Second-order bounds on the mean square charge of O′ in ozonide

Ozonide, O₃⁻, lies in the yz plane, with z pointing from O along the bisector of its two equal bonds. It has O–O′ = 1.35 Å and ∠O′OO′ = 116°. Ĥ is the Coulomb Hamiltonian of 19 electrons (6 more are frozen) in 12 orbitals: 3a₁² 2b₂² 4a₁² 5a₁² 3b₂² 1b₁² 4b₂² 1a₂² 6a₁² 2b₁¹ of Hartree–Fock (ROHF) in aug-cc-pVDZ, and the 2 virtual combinations closest to the STO-3G space. Its rounded integrals define a finite-basis problem, not the continuum one. Energies are in Eh, with totals counted from E(ROHF) = −224.388 Eh. The spin-averaged Fock levels are 3a₁ −1.330 (59% on O), 2b₂ −1.049 (81% on O′), 4a₁ −0.785 (64% on O′), 5a₁ −0.452 (54% on O), 3b₂ −0.431 (64% on O′), 1b₁ −0.409 (59% on O′), 4b₂ −0.214 (99% on O′), 1a₂ −0.212 (100% on O′), 6a₁ −0.211 (83% on O′), 2b₁ 0.052 (61% on O), 7a₁ 0.643 (66% on O′) and 5b₂ 0.737 (56% on O′). Percentages are uncertified weights of orbitals on sets of like atoms and, below, of vectors in excitations i → a of the ROHF determinant (only the largest are listed).

ψ is the lowest of 2106 ²B₁ states (in C₂v), and A is the mean square charge of O′, (n − 6)², where n counts the electrons in its valence atomic orbitals, averaged over the 2 such atoms. Operators are projected on these states. Atomic orbitals are the valence STO-3G functions, projected on the active orbitals and Löwdin-orthogonalized. Enclose ⟨A⟩ in ψ with a width quadratic in the error of the trial states φ: configuration interaction truncated by excitation rank. A sharp floor under the second level may be used. Bounds are rounded outwards. Widths are taken from the printed bounds; other table entries, intermediate steps and diagnostics use unrounded values.

As exceptions, shares of the width and ratios quoted in the text come from the printed numbers. The bound s on the sine of φ's angle to ψ is rounded up.

On the ²B₁ states, verified factorizations give A₋ = 0 ≤ A ≤ A₊ = 6.5. The second ²B₁ level (68% 1b₁ → 2b₁), rounded down, is β = 0.135. A verified Cholesky factorization of Ĥ − β plus a rank-one term proves that only ψ lies below it (this step needs the whole matrix, and is not timed below). Let E and a be the means in φ, r = (Ĥ − E)φ, σ = ‖r‖ and f = (A − a)φ. By Temple and Eckart, the sine of φ's angle to ψ is at most s = σ/√(σ² + (β − E)²).

For x ⊥ φ, subtracting [Ĥ, |x⟩⟨φ| − |φ⟩⟨x|] from A leaves ⟨A⟩ unchanged since ψ is an eigenstate (the hypervirial theorem). In φ, the mean becomes a′ = a − 2⟨r, x⟩ and the spread ρ = ‖f − Kx‖, where K is Ĥ − E projected off φ. Splitting ψ along and across φ then puts ⟨A⟩ between a′ ∓ 2sρ + s²(A∓ − a′ ∓ 2σ‖x‖), and solving Kx ≈ f removes the term linear in s.

CISDTQ has E = −0.1366 and σ = 0.01849, so s = 0.01849/√(0.01849² + 0.2716²) ≈ 0.0680. It has a = 0.7751, ‖f‖ = 0.6558 and ⟨r, f⟩ = 0.000412. On f, K has mean 1.5066 and root mean square 1.6144, so the best multiple is x = (1.5066/1.6144²) f = 0.578 f, with ρ = 0.6558×√(1 − (1.5066/1.6144)²) ≈ 0.236. With x minimizing ρ among m vectors f, Kf, …:
m | ms | ρ | ‖x‖ | a′ | 2sρ | lower | upper
0 | – | 0.656 | 0 | 0.7751 | 0.0891 | 0.68 | 0.90
1 | 10 | 0.236 | 0.379 | 0.7746 | 0.0320 | 0.738 | 0.834
2 | 18 | 0.111 | 0.481 | 0.7746 | 0.0151 | 0.755 | 0.817
4 | 30 | 0.0510 | 0.537 | 0.7746 | 0.00693 | 0.763 | 0.809
8 | 45 | 0.0137 | 0.586 | 0.7745 | 0.00186 | 0.769 | 0.803
16 | 67 | 0.000533 | 0.597 | 0.7745 | 7.24×10⁻⁵ | 0.770 | 0.802
32 | 100 | 5.72×10⁻⁷ | 0.597 | 0.7745 | 7.77×10⁻⁸ | 0.770 | 0.802

At m = 8 the bounds are 0.7745 − 0.00186 − 0.00461×(0.775 + 0.022) and 0.7745 + 0.00186 + 0.00461×(5.725 + 0.022). The two terms in ρ are then 11% of the width, against 81% at m = 0. The last x is 24% 1b₁ → 2b₁, 11% 3b₂ → 5b₂ and 7.9% 3b₂ 1a₂ → 2b₁ 7a₁, and its largest contributions to a′ − a are −0.00010 (2b₂ 5a₁² 3b₂ 1b₁ → 2b₁ 7a₁² 5b₂²), −9.7×10⁻⁵ (3a₁ 5a₁ 3b₂² 1b₁ → 2b₁ 7a₁² 5b₂²) and −9.0×10⁻⁵ (5a₁² 3b₂² 1b₁ → 2b₁ 7a₁² 5b₂²).

Diagonalization gives 0.775, from which these errors are counted. Each row uses the first m within 15% of its best width (before clipping to A's range), and the last column divides its width by 0.224, the distance from ROHF's 0.999 to the uncertified true 0.775 (A₋ or A₊ marks a bound no better than that):
φ | dimension | σ | s | error of a | of the last a′ | width at m = 0 | m used | lower | upper | relative width
ROHF | 1 | 0.477 | 0.963 | 0.22 | −0.075 | 6.5 | 1 | A₋ | A₊ | 29
CIS | 16 | 0.473 | 0.961 | 0.22 | −0.074 | 6.5 | 1 | A₋ | A₊ | 29
CISD | 167 | 0.149 | 0.494 | 0.026 | −0.0012 | 2.9 | 4 | 0.4 | 2.3 | 8.5
CISDT | 738 | 0.117 | 0.403 | 0.0099 | −0.00075 | 2.2 | 4 | 0.5 | 1.8 | 5.8
CISDTQ | 1651 | 0.0185 | 0.0680 | 0.00055 | −1.0×10⁻⁵ | 0.22 | 8 | 0.769 | 0.803 | 0.15

From CIS to CISDTQ, s falls 14-fold, the plain width 30-fold and the corrected one 190-fold. The ROHF value, 0.9986, is first excluded by CISDTQ, and that proves that correlation in this space lowers ⟨A⟩ by 0.196 to 0.229.

Changing O–O′ from 1.35 Å, with new orbitals, CISDTQ gives:
O–O′ | ROHF | range | s | m | ρ | a′ | lower | upper
1.20 Å | 1.09 | [0, 6.5] | 0.027 | 16 | 0.00020 | 0.8965 | 0.8958 | 0.9004
1.60 Å | 0.7 | [0, 6.5] | 0.26 | 4 | 0.046 | 0.60 | 0.53 | 1.03
1.80 Å | 0.48 | [0, 6.5] | 0.59 | 2 | 0.11 | 0.5 | 0.1 | 2.7
2.20 Å | 0.24 | [0, 6.5] | 0.99 | 0 | 0.28 | 0.2 | A₋ | A₊